First stop band for sound in a laminate of four layers

Longitudinal waves cross an infinite laminate of period 1, obeying −(p u′)′ = λ w u with λ = (2πν)². Its layers have thicknesses d = 0.3, 0.1, 0.1 and 0.5, moduli p = 4, 5, 2 and 10, and densities w = 5, 8, 8 and 5. Bound the frequencies ν₁ and ν₂ at the edges of the first gap.

Bounds are rounded outwards (lower ones down, upper ones up). Percentages come from the printed numbers, and those after “at least” are rounded down.

The edges are the two lowest antiperiodic eigenvalues λⱼ = 1/xⱼ, and by Hadamard's theorem the period's transfer matrix has (2 + tr T)/4 = Π(1 − λxⱼ). A layer with r = d/p, m = wd and φ² = λrm multiplies (u, pu′) by [[cos φ, r sin φ/φ], [−λm sin φ/φ, cos φ]]. The running product T is a power series with exact rational coefficients, shown here cut short and rounded:

through layer | r | m | T₁₁ | T₁₂ | T₂₁ | T₂₂
1 | 0.075 | 1.5 | 1 − 0.05625λ + 0.00052734λ² | 0.075 − 0.0014063λ | −1.5λ + 0.028125λ² | 1 − 0.05625λ + 0.00052734λ²
2 | 0.02 | 0.8 | 1 − 0.09425λ + 0.0016305λ² | 0.095 − 0.0031846λ | −2.3λ + 0.087258λ² | 1 − 0.12425λ + 0.0022730λ²
3 | 0.05 | 0.8 | 1 − 0.22925λ + 0.0087118λ² | 0.145 − 0.011630λ | −3.1λ + 0.21399λ² | 1 − 0.22025λ + 0.0078790λ²
4 | 0.05 | 2.5 | 1 − 0.44675λ + 0.037620λ² | 0.195 − 0.032747λ | −5.6λ + 1.0330λ² | 1 − 0.64525λ + 0.058924λ²

The full, unrounded product has
(2 + tr T)/4 ≈ 1 − 0.273 λ + 0.0241359 λ² − 0.000838864 λ³ + 1.55241×10⁻⁵ λ⁴ − 1.78296×10⁻⁷ λ⁵ + …

The xⱼ are the Green's operator's eigenvalues, all positive, and Newton's identities give its traces sₙ = Σ xⱼⁿ:
s₁ = Σr Σm/4 = 0.195×5.6/4 = 0.273
s₂ ≈ 0.273 s₁ − 0.0241359 × 2 ≈ 0.0262572
s₃ ≈ 0.273 s₂ − 0.0241359 s₁ + 0.000838864 × 3 ≈ 0.00309571
s₄ ≈ 0.273 s₃ − 0.0241359 s₂ + 0.000838864 s₁ − 1.55241×10⁻⁵ × 4 ≈ 0.000378301
s₅ ≈ 0.273 s₄ − 0.0241359 s₃ + 0.000838864 s₂ − 1.55241×10⁻⁵ s₁ + 1.78296×10⁻⁷ × 5 ≈ 4.72380×10⁻⁵

Since x₁ ≤ s₁, ν₁ ≥ 0.304 (Lyapunov, Krein). The ratio sₙ/sₙ₋₁ bounds x₁ from below, being a weighted mean of the xⱼ. Likewise the roots of (s₃ − xs₂)(s₅ − xs₄) = (s₄ − xs₃)² are Ritz values, and bound x₁ and x₂ from below. From these s₂ to s₅, x² − 0.19796x + 0.0089318 ≈ 0, so x₁ ≥ 0.12839 and x₂ ≥ 0.0695. Each leaves less of s₅ for the other: x₁⁵ + x₂⁵ ≤ s₅, with x₂ ≤ x₁, gives x₁ ≤ 0.13547 and x₂ ≤ 0.105. The exact traces confirm all four. Without rounding, in terms of ν = 1/(2π√x), and ending at other traces, against a true gap of about 0.08877 (uncertified, from the roots of 2 + tr T):

last trace | ν₁ | ν₂ | share of the gap proved
1 | ≥ 0.304 | ≥ 0.430 | none
2 | [0.395, 0.514] | ≥ 0.470 | none
3 | [0.416, 0.464] | ≥ 0.472 | 9.01%
4 | [0.426, 0.454] | [0.478, 1.178] | 27.0%
5 | [0.432, 0.445] | [0.492, 0.604] | 52.9%
6 | [0.4365, 0.4383] | [0.516, 0.536] | 87.5%
7 | [0.43719, 0.43736] | [0.5245, 0.5272] | 98.2%
8 | [0.437256, 0.437272] | [0.52583, 0.52619] | 99.8%
9 | [0.4372619, 0.4372634] | [0.526010, 0.526057] | 99.97%

Nine traces take 23 ms and forbid 0.4372634 < ν < 0.526010, a band 18% as wide as its central frequency. By their upper bounds, the two edges supply at least 48% and 33% of s₁, and 75% and 24% of s₃. The travel time is Σ√(rm) ≈ 0.3354 + 0.1265 + 0.2000 + 0.3536, so Bragg's condition gives ν ≈ 0.492, inside the gap.